Raising a lower bound a few pairs of Majorana operators at a time: 3 electrons in 3 orbitals of the cyclopentadienyl radical with its C5–H10 bond stretched to 2.35 Å

The cyclopentadienyl radical (C₅H₅, SMILES C1=CC=C[CH]1, with its heavy atoms numbered from the left), with its C5–H10 bond stretched from 1.08 to 2.35 Å. Bond lengths in Å: C2–C3 1.46. We keep 3 electrons in 3 localized ROHF/6-31G* orbitals of the doublet, and freeze the other 32. Filled in the mean field: 1 = σ(C5–H10). Half filled: 2 = p(C2) + p(C3) − p(C5). Empty: 3 = σ*(C5–H10).

Let a_p and b_p remove an up and a down electron from orbital p, and E_pq = a_p†a_q + b_p†b_q. Then H = Σ h_pq E_pq + ½ Σ (pq|rs) (E_pq E_rs − δ_qr E_ps) is defined by these rounded integrals, with h_pq = h_qp and (pq|rs) = (qp|rs) = (rs|pq). Any others are set to zero. That can drop small repulsion integrals. With that and the rounding, this H is only a model of the active space. Energies are in millihartree.
h11 = −1077, h22 = −872, h33 = −932, h13 = −95
(11|11) = 433, (11|22) = 269, (11|33) = 447, (22|22) = 377, (22|33) = 303, (33|33) = 492
(12|12) = 11, (13|13) = 175, (23|23) = 12
(11|13) = −3, (22|13) = 104, (33|13) = 16
(12|23) = 11

Number the spin orbitals so that c_p = a_p and c_(p+3) = b_p. Take the Majorana operators x_j = c_j† + c_j and w_j = c_j† − c_j, the second without its usual factor of i, to keep everything real. They all anticommute, and x_j† = x_j, w_j† = −w_j, x_j² = 1 and w_j² = −1. The occupation of spin orbital j is (1 − x_j w_j)/2. Then H is this sum:
−1635.5 + 118.75 x1w1 − 5 x1w3 + 5 w1x3 + 61.5 x2w2 + 14.75 x3w3 + 118.75 x4w4 − 5 x4w6 + 5 w4x6 + 61.5 x5w5 + 14.75 x6w6 + 64.5 x1w1x2w2 + 68 x1w1x3w3 + 108.25 x1w1x4w4 − 0.75 x1w1x4w6 + 0.75 x1w1w4x6 + 67.25 x1w1x5w5 + 111.75 x1w1x6w6 + 23.25 x1x2w2w3 + 2.75 x1w2x4w5 − 2.75 x1w2w4x5 + 2.75 x1w2x5w6 − 2.75 x1w2w5x6 − 0.75 x1w3x4w4 + 43.75 x1w3x4w6 − 43.75 x1w3w4x6 + 26 x1w3x5w5 + 4 x1w3x6w6 − 23.25 w1x2w2x3 − 2.75 w1x2x4w5 + 2.75 w1x2w4x5 − 2.75 w1x2x5w6 + 2.75 w1x2w5x6 + 0.75 w1x3x4w4 − 43.75 w1x3x4w6 + 43.75 w1x3w4x6 − 26 w1x3x5w5 − 4 w1x3x6w6 + 72.75 x2w2x3w3 + 67.25 x2w2x4w4 + 26 x2w2x4w6 − 26 x2w2w4x6 + 94.25 x2w2x5w5 + 75.75 x2w2x6w6 + 2.75 x2w3x4w5 − 2.75 x2w3w4x5 + 3 x2w3x5w6 − 3 x2w3w5x6 − 2.75 w2x3x4w5 + 2.75 w2x3w4x5 − 3 w2x3x5w6 + 3 w2x3w5x6 + 111.75 x3w3x4w4 + 4 x3w3x4w6 − 4 x3w3w4x6 + 75.75 x3w3x5w5 + 123 x3w3x6w6 + 64.5 x4w4x5w5 + 68 x4w4x6w6 + 23.25 x4x5w5w6 − 23.25 w4x5w5x6 + 72.75 x5w5x6w6

E₀ is the lowest energy of this finite-basis H for N↑ = 2 up and N↓ = 1 down electrons. ⟨H⟩ is linear in the moments, the expectation values of products of Majorana operators. As H is real, we can take the state to be real. Then products that are minus their own adjoint have moment zero, and so do those that change N↑ by an odd number. Minimizing ⟨H⟩ over all values of the moments that meet a chosen set of necessary conditions is a semidefinite program, and gives a lower bound (the moment or sum-of-squares hierarchy, or bootstrap).

The conditions that we impose are:
- Box bounds: every moment is within ±1.
- The square O†O has ⟨O†O⟩ ≥ 0 for every real combination O of the operators in a chosen basis, so that their moment matrix ⟨A†B⟩ is positive semidefinite. The basis can hold 1 and any product of two Majorana operators. The matrix has two blocks: mixed, for those that change N↑ by one, and same-spin, for the others. A moment enters the program when it first appears in H or in a condition, so a larger basis can bring new unknowns. So we test a candidate on the known part of its matrix, leaving out the operators whose products with it are new moments.
- Sum rules: ⟨(2N↑ − 4)P⟩ = ⟨(2N↓ − 2)P⟩ = 0 for every operator P that the basis can hold, where 2N↑ = 3 − x1w1 − x2w2 − x3w3 and 2N↓ = 3 − x4w4 − x5w5 − x6w6.

This H is small enough to diagonalize, so we do that first. To make a trial state, we take the main kets of the exact lowest state, and optimize and round their amplitudes. This trial state, which we don't normalize, gives an upper bound. Its kets give the occupations of the spin orbitals, whose creators stand in that order.
ψ = 50|110100⟩ + 18|011001⟩ − 7|101010⟩ − 4|011100⟩ − 3|110001⟩
Its energy is U ≈ −2132.745, and its correlation energy, counted from its first ket, is 67. By the gap we mean U minus the lower bound, and by a gain or loss a rise or fall of the lower bound. We also use E₀ to judge our progress and decide when to stop.

We start with these operators in the basis:
Block same-spin: all but x4x5, x4w5, x4x6, x4w6, w4x5, w4w5, w4x6, w4w6, x5x6, x5w6, w5x6 and w5w6
The bound is then −2368.1.

At each step we look for single operators or small groups that would rule out the current minimizer, and shortlist them, mainly by cheap estimates that use ψ. We try each candidate by solving again, and keep the one that raises the bound most per operator. Those that we show or work through are picked afterwards: the winner, and a sample that favours large gains and violations. Choices are made before rounding, and ties or very near ties are broken arbitrarily. Gains, losses and computed bounds follow from the rounded gaps, so a very small gain or loss shows as zero. Moments, matrix entries, weights and other diagnostics are each rounded from unrounded values, so they can disagree in the last digits, or show as zero when small. Numbers are computed in floating point unless they are called proved. Proved bounds are rounded outwards, and the windows between them come from the printed numbers, as do percentages. By the minimizer we mean the optimal moments, taken near their analytic centre if they aren't unique.

The dual solution is a certificate: it writes ⟨H⟩ as the bound plus nonnegative terms, such as weighted squares. A term's slack is its value in ψ, so the slacks add up to the gap and show where the bound, or ψ, falls short. In a tight certificate, an operator's square can therefore have a large weight only if the operator nearly annihilates ψ. A certificate's split into squares isn't unique, so squares that we quote in different places can come from different splits. In tables, O combines the new operators, and perhaps some already in the basis, so that its square has a negative average at the minimizer.

Step 1. The gap is 235.4. We try 22 candidates, and show 8.
Terms with most slack, taking at most one from each block: the square of x1w1 + 0.76 x4w4 + 0.62 x1x3 + 1.36 + … with weight 12 has 21; 44(1 + ⟨x1w3x4w6⟩) has 16; 44(1 − ⟨x1w3w4x6⟩) has 16.
The off-diagonal moments that lower the minimizer's energy most, relative to ψ, are ⟨x4x5w5w6⟩ = −1 (0.15 in ψ; coefficient 23.25 in ⟨H⟩, counting every term with this moment), ⟨w4x5w5x6⟩ = 1 (−0.15 in ψ; coefficient −23.25 in ⟨H⟩) and ⟨x2w2x4w6⟩ = −1 (−0.15 in ψ; coefficient 26 in ⟨H⟩).
add | O | ⟨O†O⟩ | in ψ | gain
x4w6 | x2w2 + x4w6 + 1 | −3.0 | 1.1 | 107.8
w4x6 | x2w2 − w4x6 + 1 | −3.0 | 1.1 | 107.8
w5x6 | x1w2 − w1x2 − w5x6 | −3.0 | 1.2 | 10.2
x2x4, w2x4, w2w6 | x2x4 + w2x4 + w2w6 | −3.0 | 1.1 | 26.9
x2w4, x2x6, w2w4 | x2w4 + x2x6 + w2w4 | −3.0 | 1.1 | 26.9
x2w4, w2w4, w2x6 | x2w4 + w2w4 + w2x6 | −3.0 | 1.1 | 26.9
x2x6, w2w4, w2x6 | x2x6 + w2w4 + w2x6 | −3.0 | 1.1 | 26.9
x3w4, x3x6, w3x6 | x3w4 + x3x6 − w3x6 | −3.0 | 1.7 | 20.5
We keep x4w6. The new certificate has x4w6 in the square of x4w6 + 0.72 x1w3 − 0.72 w1x3 − 0.66 x6w6 + …, with weight 30, and its cross terms with x4w6 supply all of the coefficient −43.75 of ⟨w1x3x4w6⟩ in ⟨H⟩.

Step 2. The gap is 127.6. We try 22 candidates, and show 9.
Terms with most slack: the square of x6w6 − 0.3 x4w4 − 0.13 x4w6 − 1.38 + … with weight 29 has 29; 22(1 − ⟨x2w2w4x6⟩) has 19; 44(1 − ⟨x1w3w4x6⟩) has 16.
Off the diagonal, the energy is lowered most by ⟨x2w2w4x6⟩ = 1 (0.15 in ψ; coefficient −26 in ⟨H⟩), ⟨x1w3w4x6⟩ = 1 (0.63 in ψ; coefficient −43.75 in ⟨H⟩) and ⟨w1x3w4x6⟩ = −1 (−0.63 in ψ; coefficient 43.75 in ⟨H⟩).
The minimizer has ⟨x1w2x4w5⟩ = −1 (0.02 in ψ; coefficient 2.75 in ⟨H⟩), ⟨w1x2x4w5⟩ = 1 (−0.02 in ψ; coefficient −2.75 in ⟨H⟩) and ⟨x1w1x2w2⟩ = 0.74. For O = x4w5 + 0.9 x1w2 − 0.9 w1x2,
⟨O†O⟩ = 2.62 + 1.8⟨x1w2x4w5⟩ − 1.8⟨w1x2x4w5⟩ − 1.62⟨x1w1x2w2⟩ = 2.62 − 1.80 − 1.80 − 1.20 = −2.18, against 1.5 in ψ.
Adding x4w5 would bring in the new moments ⟨x1w3x4w5⟩ and ⟨w1x3x4w5⟩, and constrain ⟨x1w2x4w5⟩, ⟨w1x2x4w5⟩, ⟨x2w3x4w5⟩ and ⟨w2x3x4w5⟩, whose box-bound terms have slack 3 + 3 + 2 + 2 = 10. It gains 9.2.
Other candidates:
add | O | ⟨O†O⟩ | in ψ | gain
x4w5, x5w6 | x1w2 − w1x2 + 0.8 x4w5 + 0.8 x5w6 | −4.4 | 1.4 | 18.6
x4w5, x5w6, w5x6 | x1w2 − w1x2 + 0.9 x5w6 − 0.9 w5x6 + 0.6 x4w5 | −8.6 | 0.58 | 31.2
w4x5, w5x6 | x1w2 − w1x2 − 0.8 w4x5 − 0.8 w5x6 | −4.4 | 1.4 | 18.6
w4x6 | w4x6 + 0.9 x1w1 − 0.9 x2w2 | −2.2 | 1.3 | 45.0
x5w6 | x5w6 + 0.9 x1w2 − 0.9 w1x2 | −2.2 | 1.1 | 9.5
x1w4, w1x6, w1w6 | w1x6 − 0.7 x1w4 − 0.7 w1w6 | −0.81 | 1.0 | 4.0
x1w4, w1x6, x3w4 | w1x6 − 0.7 x1w4 + 0.7 x3w4 | −0.82 | 1.2 | 4.5
x1w4, w1x6, w3x6 | x1w4 − 0.7 w1x6 + 0.7 w3x6 | −0.82 | 1.2 | 4.5
We keep w4x6. The new certificate has w4x6 in the square of w4x6 − 0.93 x1w3 + 0.93 w1x3 − 0.65 x4w6 + …, with weight 23, and its cross terms with w4x6 supply all of the coefficient −43.75 of ⟨x1w3w4x6⟩ in ⟨H⟩.

Step 3. The gap is 82.6. We try 22 candidates, and show 8.
Terms with most slack: the square of x6w6 − 0.41 x4w4 + 0.1 x3w3 − 1.46 + … with weight 25 has 25.
Off the diagonal, the energy is lowered most by ⟨x1w3x4w6⟩ = −0.88 (−0.63 in ψ; coefficient 43.75 in ⟨H⟩), ⟨x1w3w4x6⟩ = 0.88 (0.63 in ψ; coefficient −43.75 in ⟨H⟩), ⟨w1x3x4w6⟩ = 0.88 (0.63 in ψ; coefficient −43.75 in ⟨H⟩) and ⟨w1x3w4x6⟩ = −0.88 (−0.63 in ψ; coefficient 43.75 in ⟨H⟩).
The minimizer has ⟨x1w2x5w6⟩ = −1 (−0.09 in ψ; coefficient 2.75 in ⟨H⟩), ⟨x1w2w5x6⟩ = 1 (0.09 in ψ; coefficient −2.75 in ⟨H⟩), ⟨x1w2x4w5⟩ = −1 (0.02 in ψ; coefficient 2.75 in ⟨H⟩), ⟨x4x5w5w6⟩ = 0.07 and ⟨x5w5x6w6⟩ = 1.00. For O = x1w2 + 0.9 x5w6 − 0.8 w5x6 + 0.5 x4w5,
⟨O†O⟩ = 2.7 + 1.8⟨x1w2x5w6⟩ − 1.6⟨x1w2w5x6⟩ + ⟨x1w2x4w5⟩ − 1.44⟨x5w5x6w6⟩ − 0.9⟨x4x5w5w6⟩ = 2.70 − 1.80 − 1.60 − 1.00 − 1.44 − 0.06 = −3.20, against 1.2 in ψ.
Adding x4w5, x5w6 and w5x6 would bring in 6 new moments, and constrain ⟨x2w3x5w6⟩, ⟨x2w3w5x6⟩, ⟨w2x3x5w6⟩, ⟨w2x3w5x6⟩ and 8 more, whose box-bound terms have slack 3 + 3 + 3 + 3 + 20 = 32. They gain 33.3, and separately they gain 10.3, 10.7 and 10.7.
Other candidates:
add | O | ⟨O†O⟩ | in ψ | gain
x4w5 | x4w5 + 0.8 x1w2 − 0.8 w1x2 | −1.5 | 1.4 | 10.3
x4x6 | x4w6 − 0.8 x4x6 + 0.7 x1w3 | −0.69 | 0.017 | 33.6
w4w6 | x4w6 + 0.8 w4w6 + 0.7 x1w3 | −0.69 | 0.071 | 33.6
x5w6 | x5w6 + 0.8 x1w2 − 0.8 w1x2 | −1.5 | 1.1 | 10.7
x2x6, x2w6, w3x5 | x2w6 − 0.7 x2x6 + 0.7 w3x5 | −0.81 | 0.92 | 2.7
x2x6, x2w6, w3w5 | x2x6 − 0.7 x2w6 + 0.7 w3w5 | −0.81 | 0.92 | 2.7
x2w6, w3x5, w3w5 | w3x5 + 0.7 x2w6 − 0.7 w3w5 | −0.82 | 0.65 | 3.0
We keep x4x6. To see why x4x6 and x4w6 go together, note that x4x6|110100⟩ = x4w6|110100⟩. So this ket of ψ is annihilated by x4x6 − x4w6. Its square averages to 0.46 in ψ, against 1.0 for x4x6 alone. The new certificate has x4x6 in the square of x4x6 − 0.92 x4w6 − 0.47 x1w3 + 0.47 w1x3 + …, with weight 34.

Step 4. The gap is 49.0. We try 22 candidates, and show 7.
Off the diagonal, the energy is lowered most by ⟨x1x2w2w3⟩ = 0.01 (0.18 in ψ; coefficient 23.25 in ⟨H⟩), ⟨w1x2w2x3⟩ = −0.01 (−0.18 in ψ; coefficient −23.25 in ⟨H⟩) and ⟨x4x5w5w6⟩ = 0.02 (0.15 in ψ; coefficient 23.25 in ⟨H⟩).
The minimizer has ⟨x2w3x5w6⟩ = −1 (0.01 in ψ; coefficient 3 in ⟨H⟩) and ⟨x5w5⟩ = 1. For O = x2x5 − 0.7 x2w5 + 0.7 w3w6,
⟨O†O⟩ = 1.98 − 1.4⟨x5w5⟩ + 1.4⟨x2w3x5w6⟩ = 1.98 − 1.40 − 1.40 = −0.82, against 0.65 in ψ.
Adding x2x5, x2w5 and w3w6 would constrain ⟨x2w3x5w6⟩ and ⟨x5w5⟩, whose box-bound terms have slack 3.0 + 0.2 = 3.2. They gain 2.8.
Other candidates:
add | O | ⟨O†O⟩ | in ψ | gain
x5w6 | x5w6 + 0.9 x1w2 − 0.9 w1x2 | −2.2 | 1.1 | 10.6
x5w6, w5x6 | x1w2 − w1x2 + x5w6 − w5x6 | −6.9 | 0.37 | 22.5
w5x6 | w5x6 − 0.9 x1w2 + 0.9 w1x2 | −2.2 | 1.1 | 10.6
x1x4, w2w5, x3x6 | w2w5 + 0.9 x1x4 + 0.9 x3x6 | −2.1 | 1.7 | 3.4
w1x4, x2x5, x2w5 | x2w5 + 0.7 w1x4 − 0.7 x2x5 | −0.82 | 0.65 | 2.6
x2w5, w2w5, w3x6 | x2w5 + 0.7 w2w5 + 0.7 w3x6 | −0.82 | 0.65 | 2.8
We keep x5w6 and w5x6. Note that x5w6|110100⟩ = w5x6|110100⟩. So this ket of ψ is annihilated by x5w6 − w5x6. Its square averages to 0.53 in ψ, against 1.0 for x5w6 alone. The new certificate has x5w6 in the square of x2w3 − w2x3 − 0.98 x2x3 + 0.6 x5w6 + …, with weight 2.5, and its cross terms with x5w6 supply all of the coefficient −3 of ⟨w2x3x5w6⟩ in ⟨H⟩.

Step 5. The gap is 26.54. We try 22 candidates, and show 7.
Terms with most slack: the square of x1w1 − 0.83 x1w3 + 0.83 w1x3 + 1.68 + … with weight 2.7 has 5; 2.8(1 + ⟨x1w2x4w5⟩) has 2.8; 2.8(1 − ⟨x1w2w4x5⟩) has 2.8.
(a) The minimizer has ⟨x1w2x4w5⟩ = −1 (0.02 in ψ; coefficient 2.75 in ⟨H⟩), ⟨w1x2x4w5⟩ = 1 (−0.02 in ψ; coefficient −2.75 in ⟨H⟩) and ⟨x1w1x2w2⟩ = 0.71. For O = x4w5 + 0.9 x1w2 − 0.9 w1x2,
⟨O†O⟩ = 2.62 + 1.8⟨x1w2x4w5⟩ − 1.8⟨w1x2x4w5⟩ − 1.62⟨x1w1x2w2⟩ = 2.62 − 1.80 − 1.80 − 1.15 = −2.13, against 1.5 in ψ.
Adding x4w5 would bring in the new moments ⟨x1w3x4w5⟩ and ⟨w1x3x4w5⟩, and constrain ⟨x1w2x4w5⟩, ⟨w1x2x4w5⟩, ⟨x2w3x4w5⟩ and ⟨w2x3x4w5⟩, whose box-bound terms have slack 2.8 + 2.8 + 2.1 + 2.1 = 9.8. It gains 10.19.
(b) The minimizer has ⟨x1w2w4x5⟩ = 1 (−0.02 in ψ; coefficient −2.75 in ⟨H⟩) and ⟨w1x2w4x5⟩ = −1 (0.02 in ψ; coefficient 2.75 in ⟨H⟩). For O = w4x5 − 0.9 x1w2 + 0.9 w1x2,
⟨O†O⟩ = 2.62 − 1.8⟨x1w2w4x5⟩ + 1.8⟨w1x2w4x5⟩ − 1.62⟨x1w1x2w2⟩ = 2.62 − 1.80 − 1.80 − 1.15 = −2.13, against 1.5 in ψ.
Adding w4x5 would bring in the new moments ⟨x1w3w4x5⟩ and ⟨w1x3w4x5⟩, and constrain ⟨x1w2w4x5⟩, ⟨w1x2w4x5⟩, ⟨x2w3w4x5⟩ and ⟨w2x3w4x5⟩, whose box-bound terms have slack 2.8 + 2.8 + 2.1 + 2.1 = 9.8. It gains 10.19.
Gains from other candidates: x1w4, x2x5 and w2x5 → 2.19; w1x4, x2w5 and w2w5 → 2.19; w1x5, w1w5 and x2x4 → 2.29; x2x4, w3x5 and w3w5 → 2.29; x2w5, w2w5 and w3x4 → 2.19.
We keep x4w5.

Step 6. The gap is 16.35. We try 24 candidates, and show 9.
(a) The minimizer has ⟨x1w2w4x5⟩ = 1 (−0.02 in ψ; coefficient −2.75 in ⟨H⟩), ⟨w1x2w4x5⟩ = −1 (0.02 in ψ; coefficient 2.75 in ⟨H⟩) and ⟨x1w1x2w2⟩ = 0.70. For O = w4x5 − 0.9 x1w2 + 0.9 w1x2,
⟨O†O⟩ = 2.62 − 1.8⟨x1w2w4x5⟩ + 1.8⟨w1x2w4x5⟩ − 1.62⟨x1w1x2w2⟩ = 2.62 − 1.80 − 1.80 − 1.13 = −2.11, against 1.5 in ψ.
Adding w4x5 would bring in the new moments ⟨x1w3w4x5⟩ and ⟨w1x3w4x5⟩, and constrain ⟨x1w2w4x5⟩, ⟨w1x2w4x5⟩, ⟨x2w3w4x5⟩ and ⟨w2x3w4x5⟩, whose box-bound terms have slack 2.8 + 2.8 + 2.1 + 2.1 = 9.8. It gains 9.28.
(b) The minimizer has ⟨w2x3w4x5⟩ = −1 (−0.24 in ψ; coefficient 2.75 in ⟨H⟩) and ⟨x5w5⟩ = 0.98. For O = x3x5 + 0.7 w2w4 − 0.7 x3w5,
⟨O†O⟩ = 1.98 + 1.4⟨w2x3w4x5⟩ − 1.4⟨x5w5⟩ = 1.98 − 1.40 − 1.37 = −0.79, against 0.29 in ψ.
Adding w2w4, x3x5 and x3w5 would constrain ⟨w2x3w4x5⟩, whose box-bound term has slack 2.1. They gain 2.13.
Gains from other candidates: x1w4, w2x5 and x3w4 → 1.61; x1x5, x2w4 and w2w4 → 1.97; w1x5, w1w5 and x2w4 → 2.13; w1x5, x2w4 and w2w4 → 1.97; w1x5, x2w4 and w3x5 → 1.61; x2x5, x2w5 and w3w4 → 2.13; w2x5, w2w5 and x3w4 → 2.13.
We keep w4x5.

Step 7. The gap is 7.07. We try 11 candidates, and show 3.
Terms with most slack: the square of x1w1 − 0.77 x4w6 − 0.68 x6w6 + 1.62 + … with weight 2.9 has 5.3.
Off the diagonal, the energy is lowered most by ⟨x1x2w2w3⟩ = 0.03 (0.18 in ψ; coefficient 23.25 in ⟨H⟩), ⟨w1x2w2x3⟩ = −0.03 (−0.18 in ψ; coefficient −23.25 in ⟨H⟩) and ⟨x4x5w5w6⟩ = 0.02 (0.15 in ψ; coefficient 23.25 in ⟨H⟩).
add | O | ⟨O†O⟩ | in ψ | gain
x4x5 | x4w5 − 0.8 x4x5 + 0.6 x1w2 − 0.6 w1x2 | −0.33 | 0.33 | 0.46
w4w5 | w4x5 − 0.8 w4w5 − 0.6 x1w2 + 0.6 w1x2 | −0.33 | 0.33 | 0.46
w4w6 | w4x6 − 0.7 w4w6 − 0.35 x1w3 + 0.35 w1x3 | −0.012 | 0.012 | 0.25
We keep x4x5. Note that x4x5|110100⟩ = x4w5|110100⟩. So this ket of ψ is annihilated by x4x5 − x4w5. Its square averages to 0.068 in ψ, against 1.0 for x4x5 alone. The new certificate has x4x5 in the square of x4x5 − 0.97 x4w5 − 0.18 x1w2 + 0.18 w1x2 + …, with weight 6.6.

Step 8. The gap is 6.61. We try 4 candidates.
Gains from some candidates: w4w5 → 0.18; w4w6 → 0.28; x5x6 → 0.02; w5w6 → 0.03.
A larger group can help where its members can't. So when progress is slow, we may also add many of a block's operators at once, and repeatedly drop those that the certificate needs least. Of the groups along the way that are small enough for one step (never over 14) and keep over 15% of the gain that the pruning starts with, we take the one that gains most per operator. Blocks that lack fewer than four operators are left out. A dash means that the operators added gain too little to be worth pruning, or that pruning left no such group.
block | missing operators | gain from all | group left by pruning | its gain | per operator
same-spin | 4 | 0.57 | – | – | –
mixed | 36 | 6.56 | x1x5, x1w5, x1x6, w1x5, w1w5, w1x6, w1w6, x3x4, x3w4, x3x5, x3w5, w3x5, w3w5 | 6.15 | 0.47
We keep x1x5, x1w5, x1x6, w1x5, w1w5, w1x6, w1w6, x3x4, x3w4, x3x5, x3w5, w3x5 and w3w5.

Step 9. The gap is 0.460. We try 23 candidates, and show 7.
Terms with most slack: the square of x1w2 − w1x2 + 0.85 x2w3 − 0.85 w2x3 + … with weight 1.8 has 0.15; the square of w1x6 − 0.74 w1w6 + 0.41 x3w4 − 0.31 x3x4 + … with weight 51 has 0.12.
add | O | ⟨O†O⟩ | in ψ | gain
w4w5 | w4x5 − 0.9 w4w5 − 0.5 x1w2 + 0.5 w1x2 | −0.093 | 0.24 | 0.132
w4w6 | w4x6 + x6w6 + 0.9 x1w1 − 0.9 w4w6 − 0.5 x1w3 | −0.043 | 0.0072 | 0.162
x1w4, w1w4, x3x6 | w1w4 − w1x6 + 0.9 x1w4 − 0.9 x1x6 − 0.5 x3w4 + 0.5 x3x6 | −0.13 | 0.019 | 0.197
x1w4, w1w4, w3x6 | x1w4 − 0.9 x1x6 + 0.8 w1w4 − 0.8 w1x6 + 0.5 x3x4 + 0.5 w3x6 | −0.10 | 0.012 | 0.197
x2w4, w2w4 | x2w4 + w2w4 + 0.5 x1x5 + 0.5 w1x5 | −0.11 | 0.22 | 0.116
x2w5, w2w5 | w2w5 − 0.9 x1x6 + 0.9 x2w5 − 0.7 w1x6 + 0.7 x3x4 | −0.29 | 0.052 | 0.012
x2w5, w2w5, w3x4 | x2w5 − 0.9 w1x6 + 0.9 w2w5 − 0.7 x1x6 + 0.7 w3x4 | −0.29 | 0.052 | 0.046
We keep w4w6. Note that w4w6|110100⟩ = −x4x6|110100⟩. So this ket of ψ is annihilated by w4w6 + x4x6. Its square averages to 0.068 in ψ, against 1.0 for w4w6 alone. The new certificate has w4w6 in the square of w4x6 − w4w6 − 0.99 x4x6 + 0.99 x4w6 + …, with weight 1375.

Step 10. The gap is 0.298. We try 23 candidates, and show 6.
add | O | ⟨O†O⟩ | in ψ | gain
w4w5 | w4x5 − 0.9 w4w5 − 0.5 x1w2 + 0.5 w1x2 | −0.090 | 0.24 | 0.130
x5x6, w5w6 | x5w6 − w5w6 − 0.8 x5x6 + 0.8 w5x6 + 0.3 x1w2 − 0.3 w1x2 | −0.062 | 0.030 | 0.019
x1w6 | w1x6 − w1w6 + 0.6 x3w4 − 0.57 x3x4 + 0.54 x1x6 − 0.54 x1w6 | −0.011 | 0.0046 | 0.063
x2w4, w2w4 | x2w4 + w2w4 + 0.5 x1x5 + 0.5 w1x5 | −0.11 | 0.22 | 0.116
x2w5, w2w5 | w2w5 − 0.9 x1x6 + 0.9 x2w5 − 0.7 w1x6 + 0.7 x3x4 | −0.26 | 0.052 | 0.010
x3x6, w3w4 | w1x6 + 0.63 x1x6 + 0.37 x3w4 − 0.36 w1w6 + 0.36 w3w4 + 0.07 x3x6 | −0.0020 | 0.00076 | 0.062
We keep w4w5. Note that w4w5|110100⟩ = w4x5|110100⟩. So this ket of ψ is annihilated by w4w5 − w4x5. Its square averages to 0.068 in ψ, against 1.0 for w4w5 alone. The new certificate has w4w5 in the square of w4x5 − w4w5 − 0.99 x4x5 + 0.99 x4w5, with weight 840.

Step 11. The gap is 0.168. We try 23 candidates, and show 6.
Terms with most slack: the square of w1x6 − 0.75 w1w6 + 0.39 x3w4 − 0.35 x3x4 + … with weight 31 has 0.076; the square of x4w5 − w4x5 − 0.96 x4x5 + 0.96 w4w5 + … with weight 2.4 has 0.045.
add | O | ⟨O†O⟩ | in ψ | gain
x1w6 | w1x6 − w1w6 + 0.6 x3w4 − 0.57 x3x4 + 0.55 x1x6 − 0.55 x1w6 | −0.012 | 0.0040 | 0.065
x1w6, w3x4, w3w4 | x1x6 − x1w6 + 0.6 w3w4 − 0.57 w3x4 + 0.55 w1x6 − 0.55 w1w6 | −0.012 | 0.0040 | 0.065
x3x6 | w1x6 − 0.64 w1w6 − 0.37 x3x4 + 0.36 x1x6 + 0.36 x3w4 + 0.06 x3x6 | −0.0022 | 0.00023 | 0.060
x3x6, w3w4 | w1x6 + 0.63 x1x6 + 0.37 x3w4 − 0.36 w1w6 + 0.36 w3w4 + 0.07 x3x6 | −0.0020 | 0.00076 | 0.064
x3w6 | w1x6 + 0.55 x1x6 − 0.46 w1w6 − 0.4 x3x4 + 0.36 x3w4 + 0.1 x3w6 | −0.0030 | 0.0019 | 0.056
w3x6 | w1x6 + 0.52 x1x6 − 0.5 w1w6 − 0.4 x3x4 + 0.36 x3w4 + 0.08 w3x6 | −0.0021 | 0.0020 | 0.052
We keep x1w6. The new certificate has x1w6 in the square of w1x6 − w1w6 − 0.46 x3x4 − 0.26 x1w6 + …, with weight 20.

With 24 operators added, the bound is −2132.848 and the gap is 0.103. We stop here, because little is left to gain in this way.

Gains from completing one block: same-spin → 0.052; mixed → 0.052.
Putting every allowed operator into the basis would leave a gap of 0.051.

A cheaper search takes the candidate with the highest score per operator at each step, without trying the others. Let −v be the lowest eigenvalue that the candidate's block would have at the minimizer, and s the average in ψ of that eigenvector's square. From the same start, each score picks up to 21 operators, and stops sooner if it finds no candidate that fits. These are its picks, and the gap after each:
By the violation v: x4w6 → 127.6; w4x6 → 82.6; x4w5 → 72.3; w4x5 → 63.4; x5w6 → 52.6; w5x6 → 40.3; x4x6 → 7.07; x4x5 → 6.61; w4w5 → 6.43; w4w6 → 6.15; x5x6 → 6.12; w5w6 → 6.04; x1x4, x1w4, w1x4 and w1w4 → 3.71; x3x6 → 0.437; w3w6 → 0.132; x3w6 and w3x6 → 0.055.
By the relative violation v/(v + s): x4w6 → 127.6; w4x6 → 82.6; x4x6 → 49.0; x4w5 → 38.8; w4x5 → 29.61; x5w6 → 18.91; w5x6 → 7.07; x4x5 → 6.61; w4w5 → 6.43; x5x6 → 6.41; w5w6 → 6.34; w4w6 → 6.04; x1x4, x1w4, w1x4 and w1w4 → 3.71; x3x6 → 0.437; w3w6 → 0.132; x3w6 → 0.057; w3x6 → 0.055.
By their product v²/(v + s): x4w6 → 127.6; w4x6 → 82.6; x5w6 and w5x6 → 59.6; x4w5 → 49.3; w4x5 → 40.3; x4x6 → 7.07; x4x5 → 6.61; w4w5 → 6.43; x5x6 → 6.41; w5w6 → 6.34; w4w6 → 6.04; x1x4, x1w4, w1x4 and w1w4 → 3.71; x3x6 → 0.437; w3w6 → 0.132; x3w6 and w3x6 → 0.055.
The search above, which also added many operators at once and pruned them, left 0.460 after 21 operators.

The sum-of-squares certificate for the conditions that we chose, rounded to rational numbers and verified in exact arithmetic, proves E₀ ≥ −2132.848. These are some of its main squares:
weight | operator | slack
84 | x1w3 + 0.88 w1w3 + 0.45 x1x3 + 0.34 w1x3 + … | 0.017
39 | w1x3 + 0.72 x1x3 − 0.5 x4w6 + 0.5 w4x6 + … | 0.023
27 | w4w6 − 0.97 w4x6 − 0.78 x4w6 + 0.75 x4x6 + … | 0.0003
26 | x4w5 − 0.99 x4x5 − 0.81 w4w5 + 0.79 w4x5 + … | 0.004
26 | w2x3 + 0.99 x2x3 + 0.84 w2w3 + 0.82 x2w3 + … | 0.0002
25 | w1x2 + 0.97 w1w2 + 0.89 x1x2 + 0.86 x1w2 + … | 0.0002

With the trial state, we have proved −2132.848 ≤ E₀ ≤ −2132.744, a window of 0.104, or 0.16% of ψ's correlation energy. Our earlier diagonalization gave E₀ ≈ −2132.795, so the lower bound is off by 0.053 and the upper by 0.051.